Bazley's projection for a perturbed Coulomb problem in two dimensions

(a) A particle in two dimensions has H = −∇² + V with V = V₀ + P, V₀ = −1/r and P = 3r/(r + 4) (ħ²/2m = 1). E₀ is its lowest energy. Bound E₀ from below using only matrix elements of 1/P.
(b) As in (a), with V₀ = −2/r.
(c) As in (a), with V₀ = −3/r.

Bounds are rounded outwards (lower ones down, upper ones up). Gaps and percentages come from the rounded numbers as printed.

(a) The ground state has no node, so work among radial states. Here ∇²ψ = ψ″ + ψ′/r, with weight r.

With V₀ alone the levels are eₙ = −1/(2n + 1)², so E₀ ≥ −1. As P > 0, Cauchy–Schwarz gives P ≥ Σ|φᵢ⟩(M⁻¹)ᵢⱼ⟨φⱼ| over the first few eigenfunctions, with Mᵢⱼ = (φᵢ, φⱼ/P). This leaves all other levels unmoved. Here 1/P = 1/3 + 4/(3r). In units of ‖φ₀‖², the weighted integral of rⁿe^(−kr) is 4(n + 1)!/k^(n + 2).

Start with φ₀ = e^(−r):
  M₀₀ = ∫(4/(3r) + 1/3)e^(−2r) = 8/3 + 1/3 = 3
The lowest level moves to −1 + 1/3 = −2/3, which is under e₁ = −1/9 and so bounds E₀.

Add φ₁ = (1 − 2r/3)e^(−r/3), of energy −1/9 and squared norm 27:
  M₀₁ = ∫(4/(3r) − 5/9 − 2r/9)e^(−4r/3) = 4 − 5/4 − 3/4 = 2
  M₁₁ = ∫(4/(3r) − 13/9 + 4r/27 + 4r²/27)e^(−2r/3) = 8 − 13 + 4 + 18 = 17
On this span the operator is diag(e) + M⁻¹diag(‖φ‖²) = [[−30/47, −54/47], [−2/47, 682/423]]. Its characteristic equation 423E² − 412E − 456 = 0 has no root below −0.66, which is under e₂ = −1/25 and so bounds E₀.

Upper bound. Take ψ = (4 + 5r + r²)φ with φ = e^(−2r), where the prefactor cancels the denominator of P. Averaging over the normalized φ², ⟨rⁿ⁺¹⟩/⟨rⁿ⟩ = (n + 2)/4, so ⟨1/r⟩ = 4, ⟨r⟩ = 1/2, ⟨r²⟩ = 3/8, ⟨r³⟩ = 3/8 and ⟨r⁴⟩ = 15/32. Then
  norm = ⟨r⁴ + 10r³ + 33r² + 40r + 16⟩ = 15/32 + 15/4 + 99/8 + 20 + 16 = 1683/32
  kinetic = ⟨4r⁴ + 32r³ + 76r² + 48r + 9⟩ = 15/8 + 12 + 57/2 + 24 + 9 = 603/8
  potential = ⟨3r⁴ + 17r³ + 17r² − 21r − 40 − 16/r⟩ = 45/32 + 51/8 + 51/8 − 21/2 − 40 − 64 = −3211/32
and E₀ ≤ (603/8 − 3211/32)/(1683/32) = −47/99 < −0.474.

So −0.660 ≤ E₀ ≤ −0.474, a gap of 36% of the shift that P causes (0.515). Numerically (uncertified) E₀ ≈ −0.4848. On the same scale the lower bounds −1.000, −0.667 and −0.660 miss it by 100%, 35% and 34%, and the upper by 2.1%.

(b) With V₀ alone the levels are eₙ = −4/(2n + 1)², so E₀ ≥ −4. Here 1/P = 1/3 + 4/(3r). In units of ‖φ₀‖², the weighted integral of rⁿe^(−kr) is 16(n + 1)!/k^(n + 2).

Start with φ₀ = e^(−2r):
  M₀₀ = ∫(4/(3r) + 1/3)e^(−4r) = 16/3 + 1/3 = 17/3
The lowest level moves to −4 + 3/17 = −65/17, which is under e₁ = −4/9 and so bounds E₀.

Add φ₁ = (1 − 4r/3)e^(−2r/3), of energy −4/9 and squared norm 27:
  M₀₁ = ∫(4/(3r) − 13/9 − 4r/9)e^(−8r/3) = 8 − 13/4 − 3/4 = 4
  M₁₁ = ∫(4/(3r) − 29/9 + 40r/27 + 16r²/27)e^(−4r/3) = 16 − 29 + 20 + 18 = 25
On this span the operator is diag(e) + M⁻¹diag(‖φ‖²) = [[−1433/377, −324/377], [−12/377, 2623/3393]]. Its characteristic equation 3393E² + 10274E − 10063 = 0 has no root below −3.81, which is under e₂ = −4/25 and so bounds E₀.

Upper bound. Take ψ = (4 − r²/4)φ with φ = e^(−2r), where the prefactor cancels the denominator of P. Averaging over the normalized φ², ⟨rⁿ⁺¹⟩/⟨rⁿ⟩ = (n + 2)/4, so ⟨1/r⟩ = 4, ⟨r⟩ = 1/2, ⟨r²⟩ = 3/8, ⟨r³⟩ = 3/8 and ⟨r⁴⟩ = 15/32. Then
  norm = ⟨r⁴/16 − 2r² + 16⟩ = 15/512 − 3/4 + 16 = 7823/512
  kinetic = ⟨r⁴/4 − r³/2 − 31r²/4 + 8r + 64⟩ = 15/128 − 3/16 − 93/32 + 4 + 64 = 8323/128
  potential = ⟨3r⁴/16 − 7r³/8 − 3r² + 16r − 32/r⟩ = 45/512 − 21/64 − 9/8 + 8 − 128 = −62139/512
and E₀ ≤ (8323/128 − 62139/512)/(7823/512) = −28847/7823 < −3.68746.

So −3.81000 ≤ E₀ ≤ −3.68746, a gap of 39% of the shift that P causes (0.312). Numerically (uncertified) E₀ ≈ −3.687648. On the same scale the lower bounds −4.00000, −3.82353 and −3.81000 miss it by 100%, 44% and 39%, and the upper by 0.060%.

(c) With V₀ alone the levels are eₙ = −9/(2n + 1)², so E₀ ≥ −9. Here 1/P = 1/3 + 4/(3r). In units of ‖φ₀‖², the weighted integral of rⁿe^(−kr) is 36(n + 1)!/k^(n + 2).

Start with φ₀ = e^(−3r):
  M₀₀ = ∫(4/(3r) + 1/3)e^(−6r) = 8 + 1/3 = 25/3
The lowest level moves to −9 + 3/25 = −222/25, which is under e₁ = −1 and so bounds E₀.

Add φ₁ = (1 − 2r)e^(−r), of energy −1 and squared norm 27:
  M₀₁ = ∫(4/(3r) − 7/3 − 2r/3)e^(−4r) = 12 − 21/4 − 3/4 = 6
  M₁₁ = ∫(4/(3r) − 5 + 4r + 4r²/3)e^(−2r) = 24 − 45 + 36 + 18 = 33
On this span the operator is diag(e) + M⁻¹diag(‖φ‖²) = [[−2118/239, −162/239], [−6/239, −14/239]]. Its characteristic equation 239E² + 2132E + 120 = 0 has no root below −8.864, which is under e₂ = −9/25 and so bounds E₀.

Upper bound. Take ψ = (4 + 2r + r²/4)φ with φ = e^(−7r/2), where the prefactor cancels the denominator of P. Averaging over the normalized φ², ⟨rⁿ⁺¹⟩/⟨rⁿ⟩ = (n + 2)/7, so ⟨1/r⟩ = 7, ⟨r⟩ = 2/7, ⟨r²⟩ = 6/49, ⟨r³⟩ = 24/343 and ⟨r⁴⟩ = 120/2401. Then
  norm = ⟨r⁴/16 + r³ + 6r² + 16r + 16⟩ = 15/4802 + 24/343 + 36/49 + 32/7 + 16 = 102663/4802
  kinetic = ⟨49r⁴/64 + 91r³/8 + 253r²/4 + 156r + 144⟩ = 15/392 + 39/49 + 759/98 + 312/7 + 144 = 77283/392
  potential = ⟨3r⁴/16 + 33r³/16 + 6r² − 6r − 48 − 48/r⟩ = 45/4802 + 99/686 + 36/49 − 12/7 − 48 − 336 = −923967/2401
and E₀ ≤ (77283/392 − 923967/2401)/(102663/4802) < −8.77840.

So −8.86400 ≤ E₀ ≤ −8.77840, a gap of 39% of the shift that P causes (0.222). Numerically (uncertified) E₀ ≈ −8.778429. On the same scale the lower bounds −9.00000, −8.88000 and −8.86400 miss it by 100%, 46% and 39%, and the upper by 0.013%.